The 1sσ level of BeLi⁶⁺ at R = 0.3 bohr

An electron in ℝ³ has H = −½Δ − 4/r_A − 3/r_B in atomic units, with A and B fixed 0.3 apart. In ξ = (r_A+r_B)/0.3 and η = (r_B−r_A)/0.3, 1sσ has axial angular momentum m = 0, no node in ξ and no node in η. We enclose the 1sσ eigenvalue E.

Bounds are rounded outwards (lower ones down, upper ones up). Gaps and percentages come from the printed numbers, unless stated otherwise.

At R = 0 the level is the 1s state of charge 7, at −49/2. At large R, 1sσ becomes A's n = 1 parabolic state with n₁ = 0, n₂ = 0, at −8.

With E = −(200/9)p², 2r_Ar_B(H−E) splits into
X = −∂(ξ²−1)∂ + p²(ξ²−1) − 2.1ξ on ξ > 1 and Y = −∂(1−η²)∂ + p²(1−η²) − 0.3η on |η| < 1.
Let α be X's lowest eigenvalue, and β Y's lowest. Both grow with p, and they cancel at the p of 1sσ. So any p and λ with α ≥ λ ≥ −β prove E ≥ −(200/9)p², and the reverse inequalities prove the reverse.

For a lower bound take p = 0.895 and λ = −0.5, and put ν = 2.1/2p = 210/179 and x = 1.79(ξ−1). Expand in Laguerre functions, f = e^(−x/2) Σ cₖLₖ(x). X is the diagonal 3.58(k+1/2) − ν(ν−1) − 2.1, plus D†D with D = x d/dx + x/2 − 31/179. D†D is a sum of squares that link neighbouring k. Dropping the squares that reach k ≥ 2 can only lower X + 0.5. It leaves a diagonal tail ≥ 7.14 and this form, exact in the proof and rounded here:
−0.01318c₀² + 3.567c₁² + (0.1732c₀ + c₁)².
Gaussian elimination, here and below on the exact form, gives the pivots 0.0168 (c₀), 2.78 (c₁). Each negative one counts an eigenvalue under λ, and with no negative pivot, α ≥ −0.5.

On series Σ (2l+1)uₗPₗ(η) of Legendre polynomials, Y − 0.5 has the form Σ [(2l+1)(l²+l−0.8)uₗ² + 0.3(l+1)(uₗ−uₗ₊₁)² + 0.801025(l+1)(l+2)(uₗ−uₗ₊₂)²/(2l+3)]. Dropping the squares that reach l ≥ 4 leaves a tail ≥ 19.2 and this symmetric 4×4 band matrix:
l | diagonal | to l+1 | to l+2 | pivot
0 | 0.03402 | −0.3 | −0.5340 | 0.0340
1 | 5.461 | −0.6 | −0.9612 | 2.82
2 | 28.03 | −0.9 | – | 9.64
3 | 80.26 | – | – | 79.2
With no negative pivot, β ≥ 0.5 and E ≥ −(200/9)(0.895)² ≥ −17.81.

For an upper bound keep every square, but set the coefficients with k ≥ 2 or l ≥ 4 to zero, which can only raise α and β. At p = 0.89, λ = −0.505 and ν = 105/89, X + 0.505 gives
−0.02709c₀² + 3.533c₁² + (0.1798c₀ + c₁)² + (−0.8202c₁)²,
which is about −0.17 at (c₀, c₁) = (22, −1), so α < −0.505. Y − 0.505 gives Σ [(2l+1)(l²+l−0.805)uₗ² + 0.3(l+1)(uₗ−uₗ₊₁)² + 0.7921(l+1)(l+2)(uₗ−uₗ₊₂)²/(2l+3)], which is about −0.63 at (u₀, u₁, u₂, u₃) = (33, 2, 1, 0). So β < 0.505 and E < −17.60.

Keeping N Laguerre and L Legendre terms, and tuning p, gives these bounds on E. The spreads are the distances between the two bounds on α, and on β, at the true p.
N | L | α spread | β spread | lower | upper | gap/(−E) | time
0 | 0 | – | – | −29.8 | none | – | 5 ms
2 | 2 | 0.0009 | 0.5 | −24.8 | −17.5 | 41% | 5 ms
2 | 4 | 0.0009 | 0.0005 | −17.661 | −17.647 | 0.079% | 6 ms
3 | 6 | 7×10⁻⁵ | 5×10⁻⁸ | −17.65030 | −17.64968 | 0.0035% | 7 ms
4 | 6 | 9×10⁻⁶ | 5×10⁻⁸ | −17.649923 | −17.649846 | 0.00044% | 6 ms
5 | 6 | 1×10⁻⁶ | 5×10⁻⁸ | −17.649880 | −17.649867 | 7.4×10⁻⁵% | 7 ms
6 | 6 | 3×10⁻⁷ | 5×10⁻⁸ | −17.6498733 | −17.6498705 | 1.6×10⁻⁵% | 5 ms
8 | 8 | 1×10⁻⁸ | <10⁻¹¹ | −17.64987143 | −17.64987130 | 7.4×10⁻⁷% | 5 ms
The first row, with no squares, solves 2p + 1.05/p − 1.1025/p² = 2.4. With long cuts but one whole group of squares omitted, the bound is −24.8 without p²(1−η²) (41% too low), −20.3 without 0.3(1−η) (15% too low) and −17.86 without D†D (1.2% too low).

Uncertified, the eigenfunctions of X and Y for 1sσ have ⟨ξ⟩ = 1.602, ⟨ξ²⟩ = 2.921, ⟨η⟩ = 0.118 and ⟨η²⟩ = 0.362. So ⟨1/r_A⟩ = (20/3)(1.602 + 0.118)/(2.921 − 0.362) = 4.48, ⟨1/r_B⟩ = (20/3)(1.602 − 0.118)/(2.921 − 0.362) = 3.87. Their unrounded values give ⟨−½Δ⟩ = 11.9 and, by the virial theorem, dE/dR = 19.

Changing the number of ξ nodes from 0, cuts that reach a gap of 0.01% before rounding give:
level | ξ, η nodes | p | N | L | E
1sσ | 0, 0 | 0.89 | 3 | 5 | [−17.651, −17.649]
2sσ | 1, 0 | 0.48 | 5 | 4 | [−5.1576, −5.1572]
3sσ | 2, 0 | 0.33 | 7 | 4 | [−2.4233, −2.4231]
4sσ | 3, 0 | 0.25 | 15 | 3 | [−1.4025, −1.4023]
5sσ | 4, 0 | 0.20 | 29 | 3 | [−0.91317, −0.91315]
Written as −49/(2(n−δ)²), their midpoints have the quantum defects δ ≈ −0.178, −0.180, −0.180, −0.180 and −0.180.